Two-electron density-matrix bounds for H₂SiNH₂⁺, (10e, 10o)

The model geometry is planar C2v, with these bond lengths in Å: Si–N 1.65; N–H1, N–H2 1.02; Si–H3, Si–H4 1.47. Angles: H1–N–Si 124°, H3–Si–N 117°. H is the Coulomb Hamiltonian of 10 electrons in the 10 natural orbitals of a ¹A₁ CASSCF/cc-pVDZ solution, with 7 inner orbitals (5 a₁, 1 b₁, 1 b₂) kept full. This finite model is defined by its integrals in double precision, and its lower bounds say nothing about the continuum.

Orbitals (C2v labels; main atomic weights):
1 (a₁): σ(Si–H); H3/H4 1s 39%, Si 3s 36%
2 (b₂): σ(N–H); N 2p 57%, H1/H2 1s 28%
3 (a₁): σ(N–H); N 2p 39%, H1/H2 1s 32%
4 (b₂): σ(Si–H); H3/H4 1s 50%, Si 3p 34%
5 (b₁): π(Si–N); N 2p 80%, Si 3p 18%
6 (b₁): π*(Si–N); Si 3p 50%, N 2p 17%, non-valence 33%
7 (a₁): σ*(Si–H); H3/H4 1s 50%, Si 3s 39%
8 (a₁): σ*(N–H); H1/H2 1s 59%, N 2s 17%
9 (b₂): σ*(N–H); H1/H2 1s 51%, N 2p 30%, non-valence 10%
10 (b₂): σ*(Si–H); Si 3p 45%, H3/H4 1s 41%

The determinant Φ with occupations |2222200000⟩ lies at −345.4586 hartree. E is H's lowest singlet eigenvalue, in millihartree (mEh) from there, and −E will be called the correlation energy. How closely does each positivity condition bound E, and what does it forbid?

Energy bounds are rounded outwards (lower ones down, upper ones up). The gaps and percentages that follow come from the printed numbers, and are rounded down where marked ≥.

⟨H⟩ is linear in the one- and two-electron density matrices (the moments), so its minimum under conditions that every state obeys is a lower bound, here certified in interval arithmetic. The minimizing moments are called the optimum. With annihilators a, occupations n = a†a and their total N, ⟨B†B⟩ ≥ 0 for any linear combination B of monomials aa (D), a†a† (Q) or a†a (G). For aaa (T1) or a†aa (T2), the three-electron terms cancel in ⟨B†B + BB†⟩ ≥ 0. The moments are spin-invariant, and obey the sum rules ⟨X(N − 10)⟩ = ⟨XS_z⟩ = 0 for X = 1 or a†a. So the 10 electrons form 15 singlet and 30 triplet pairs, as do the 10 holes. The 806 distinct moments fill blocks of these sizes.
operators | A₁ | A₂ | B₁ | B₂
D, Q, spin 0 | 23 | 8 | 8 | 16
D, Q, spin 1 | 13 | 8 | 8 | 16
G, spin 0 | 36 | 16 | 16 | 32
G, spin 1 | 36 | 16 | 16 | 32
T1, spin 1/2 | 100 | 64 | 66 | 100
T1, spin 3/2 | 32 | 32 | 24 | 32
T2, spin 1/2 | 304 | 192 | 200 | 304
T2, spin 3/2 | 132 | 96 | 90 | 132

H couples Φ by V = 145 mEh to a function with occupations |2222020000⟩ that lies Δ = 1214 above it, so those two alone reach about Δ/2 − √(V² + Δ²/4) = −17. Full CI (5,068 ¹A₁ functions) gives a state Ψ with the leading weights |2222200000⟩ 0.944, |2222020000⟩ 0.0096, |1221201001⟩ 0.0061, |2220202000⟩ 0.0051, |2112200110⟩ 0.0044, |2122110010⟩ 0.0043 and occupations 1.983, 1.980, 1.980, 1.974, 1.969, 0.031, 0.028, 0.021, 0.020, 0.015. Ψ proves E ≤ −105.963 and is numerically exact, so a lower bound's gap to that is its own slack. Among cheaper upper bounds, CISD (111 functions) gives −100.8, CISDT (555 functions) gives −100.9 and CISDTQ (1,745 functions) gives −105.850.

In the ladder, Pauli caps each spin orbital at one electron. An eigenvalue is the least value of a condition's mean square over B with coefficients of norm 1, and the last column has those below −10⁻⁵ of the next two conditions, at each optimum.
conditions | E ≥ | gap | gap over −E | seconds | eigenvalues
D | −7828 | 7722.037 | 7287% | 0.5 | Q −3.9, G −20
D+Pauli | −6004 | 5898.037 | 5566% | 0.5 | Q −1.0, G −7.5
DQ | −1386 | 1280.037 | 1208% | 0.8 | G −4.0, T1 −0.50
DG | −117.92 | 11.957 | 11% | 0.8 | Q −0.025, T1 −0.026
DQG | −114.50 | 8.537 | 8.1% | 0.9 | T1 −0.0064, T2 −0.014
DQG+T1 | −108.39 | 2.427 | 2.3% | 1.7 | T2 −0.0035
DQG+T2 | −106.215 | 0.252 | 0.24% | 15 | –
DQG+T1+T2 | −106.215 | 0.252 | 0.24% | 17 | –

D alone lets orbital 1 [σ(Si–H)] hold 4.82 electrons, and Pauli closes 24% of the D gap.

The D+Pauli optimum violates Q, for example on orbitals 1, 4 [σ(Si–H)]. Take B₁ = a†₄↑a†₄↓ and B₂ = a†₁↑a†₁↓.
rounded mean of | Ψ | D+Pauli
B₁†B₁ = (1−n₄↑)(1−n₄↓) = 1 − n₄↑ − n₄↓ + n₄↑n₄↓ | 0.007 | −0.203
B₂†B₂ = (1−n₁↑)(1−n₁↓) = 1 − n₁↑ − n₁↓ + n₁↑n₁↓ | 0.003 | −0.207
B₁†B₂ = a₄↓a₄↑a†₁↑a†₁↓ = a†₁↑a†₁↓a₄↓a₄↑ | 0.005 | −0.743
The last column's −0.207 for B₂ is already impossible, and the cross term makes it worse. For B = B₁ + B₂, ⟨B†B⟩ = −0.203 − 0.207 − 2×0.743 = −1.896, against 0.020 in Ψ. In all, Q closes 78% of the D+Pauli gap. Imposing this 2×2 block alone gives E ≥ −5957, or 1.0% of the gain from Q. All of Q on these 2 orbitals gives E ≥ −5830, or 3.8% of that gain.

The DQ optimum violates G, for example on orbitals 1 [σ(Si–H)] and 9 [σ*(N–H)]. For B = a†₁↑a₉↓, B†B = (1−n₁↑)n₉↓ = n₉↓ − n₁↑n₉↓ has the rounded mean 0.000 in Ψ, but −0.767 in that optimum. In all, G closes 99.3% of the DQ gap. Imposing this inequality alone gains next to nothing. All of G on these 2 orbitals gives E ≥ −1384, or 0.2% of the gain from G.

The DG optimum violates Q, for example on orbitals 3 [σ(N–H)], 5 [π(Si–N)] and 6 [π*(Si–N)]. Take B₁ = a†₆↑a†₆↓, B₂ = a†₅↑a†₅↓ and B₃ = a†₃↑a†₃↓.
rounded mean of | Ψ | DG
B₁†B₁ = (1−n₆↑)(1−n₆↓) = 1 − n₆↑ − n₆↓ + n₆↑n₆↓ | 0.9794 | 0.9797
B₂†B₂ = (1−n₅↑)(1−n₅↓) = 1 − n₅↑ − n₅↓ + n₅↑n₅↓ | 0.0104 | 0.0099
B₃†B₃ = (1−n₃↑)(1−n₃↓) = 1 − n₃↑ − n₃↓ + n₃↑n₃↓ | 0.0036 | 0.0039
B₁†B₂ = a₆↓a₆↑a†₅↑a†₅↓ = a†₅↑a†₅↓a₆↓a₆↑ | −0.0998 | −0.1056
B₁†B₃ = a₆↓a₆↑a†₃↑a†₃↓ = a†₃↑a†₃↓a₆↓a₆↑ | −0.0089 | −0.0312
B₂†B₃ = a₅↓a₅↑a†₃↑a†₃↓ = a†₃↑a†₃↓a₅↓a₅↑ | 0.0016 | −0.0045
For B = B₁ + 5B₂ + 4B₃, the last column gives ⟨B†B⟩ = 0.9797 + 25×0.0099 + 16×0.0039 − 10×0.1056 − 8×0.0312 − 40×0.0045 = −0.1960, against 0.2918 in Ψ. In all, Q closes 29% of the DG gap. Imposing this 3×3 block alone gives E ≥ −117.66, or 7.6% of the gain from Q. All of Q on these 3 orbitals gives E ≥ −117.66, or 7.6% of that gain.

The DQG optimum violates T1, for example on orbitals 5 [π(Si–N)], 6 [π*(Si–N)] and 10 [σ*(Si–H)]. Take B₁ = a₁₀↑a₆↓a₆↑ and B₂ = a₁₀↑a₅↓a₅↑ (braces are anticommutators).
rounded mean of | Ψ | DQG
{B₁†, B₁} = n₆↑n₆↓n₁₀↑ + (1−n₆↑)(1−n₆↓)(1−n₁₀↑) = 1 − n₆↑ − n₆↓ − n₁₀↑ + n₆↑n₆↓ + n₆↑n₁₀↑ + n₆↓n₁₀↑ | 0.9723 | 0.9823
{B₂†, B₂} = n₅↑n₅↓n₁₀↑ + (1−n₅↑)(1−n₅↓)(1−n₁₀↑) | 0.0175 | 0.0093
{B₁†, B₂} = [n₁₀↑ + (1−n₁₀↑)]a†₆↑a†₆↓a₅↓a₅↑ = a†₆↑a†₆↓a₅↓a₅↑ | −0.0998 | −0.1044
In the last column the cross term's size exceeds the Cauchy–Schwarz limit √(0.9823×0.0093) = 0.0956. For B = B₁ + 8B₂, ⟨B†B + BB†⟩ = 0.9823 + 64×0.0093 − 16×0.1044 = −0.0929, against 0.4955 in Ψ. In all, T1 closes 72% of the DQG gap. Imposing this 2×2 block alone gains next to nothing. All of T1 on these 3 orbitals gives E ≥ −114.43, or 1.1% of the gain from T1.

The DQG optimum violates T2, for example on orbitals 3 [σ(N–H)], 5 [π(Si–N)], 6 [π*(Si–N)], 8 [σ*(N–H)] and 10 [σ*(Si–H)]. Take B₁ = a†₃↓a₁₀↓a₆↑ and B₂ = a†₈↓a₁₀↓a₅↑.
rounded mean of | Ψ | DQG
{B₁†, B₁} = (1−n₃↓)n₆↑n₁₀↓ + n₃↓(1−n₆↑)(1−n₁₀↓) = n₃↓ − n₃↓n₆↑ − n₃↓n₁₀↓ + n₆↑n₁₀↓ | 0.9694 | 0.9780
{B₂†, B₂} = n₅↑(1−n₈↓)n₁₀↓ + (1−n₅↑)n₈↓(1−n₁₀↓) | 0.0091 | −0.0007
{B₁†, B₂} = [n₁₀↓ + (1−n₁₀↓)]a†₆↑a†₈↓a₅↑a₃↓ = a†₆↑a†₈↓a₅↑a₃↓ | 0.0380 | 0.0402
The last column's −0.0007 for B₂ is already impossible, and the cross term makes it worse. For B = B₁ − 14B₂, ⟨B†B + BB†⟩ = 0.9780 − 196×0.0007 − 28×0.0402 = −0.2848, against 1.6890 in Ψ. In all, T2 closes 97% of the DQG gap. Imposing this 2×2 block alone gives E ≥ −114.48, or 0.2% of the gain from T2. All of T2 on these 5 orbitals gives E ≥ −114.12, or 4.6% of that gain.

T2 closes 90% of the DQG+T1 gap. Its eigenvalue −0.0035 at that optimum belongs to B = 0.33 n₇↓a₄↑ + 0.31 n₇↑a₄↑ − 0.28 n₄↓a₄↑ − 0.25 a†₇↑a₁₀↑a₁↑ + 0.22 n₁₀↑a₄↑ + …

The optima's moments, here and above, are uncertified. In this selection, n with no arrow counts both spins, and S is an orbital's spin.
rounded mean of | Ψ | DQG+T1+T2 | DQG+T1 | DQG | DQ
n₁ | 1.983 | 1.983 | 1.983 | 1.981 | 1.000
n₂ | 1.980 | 1.979 | 1.979 | 1.978 | 1.001
n₃ | 1.980 | 1.979 | 1.979 | 1.977 | 1.001
n₄ | 1.974 | 1.973 | 1.973 | 1.973 | 1.000
n₅ | 1.969 | 1.969 | 1.967 | 1.964 | 1.005
n₆ | 0.031 | 0.031 | 0.033 | 0.036 | 0.995
n₇ | 0.028 | 0.028 | 0.030 | 0.029 | 1.000
n₈ | 0.021 | 0.021 | 0.023 | 0.023 | 0.999
n₉ | 0.020 | 0.020 | 0.020 | 0.023 | 0.999
n₁₀ | 0.015 | 0.015 | 0.014 | 0.017 | 1.000
a†₆↑a†₆↓a₅↓a₅↑ | −0.100 | −0.100 | −0.101 | −0.104 | 0.000
a†₇↑a†₇↓a₄↓a₄↑ | −0.072 | −0.072 | −0.073 | −0.078 | 0.002
a†₈↑a†₈↓a₃↓a₃↑ | −0.055 | −0.055 | −0.057 | −0.060 | −0.008
S₇·S₁₀ | −0.006 | −0.006 | −0.006 | −0.005 | 0.016
S₅·S₆ | −0.006 | −0.006 | −0.006 | −0.006 | −0.001

So −106.215 ≤ E ≤ −105.963. CISD provably holds at least 100.8/114.50 ≥ 88.0% of the correlation energy by DQG, and 100.8/106.215 ≥ 94.9% by DQG+T1+T2.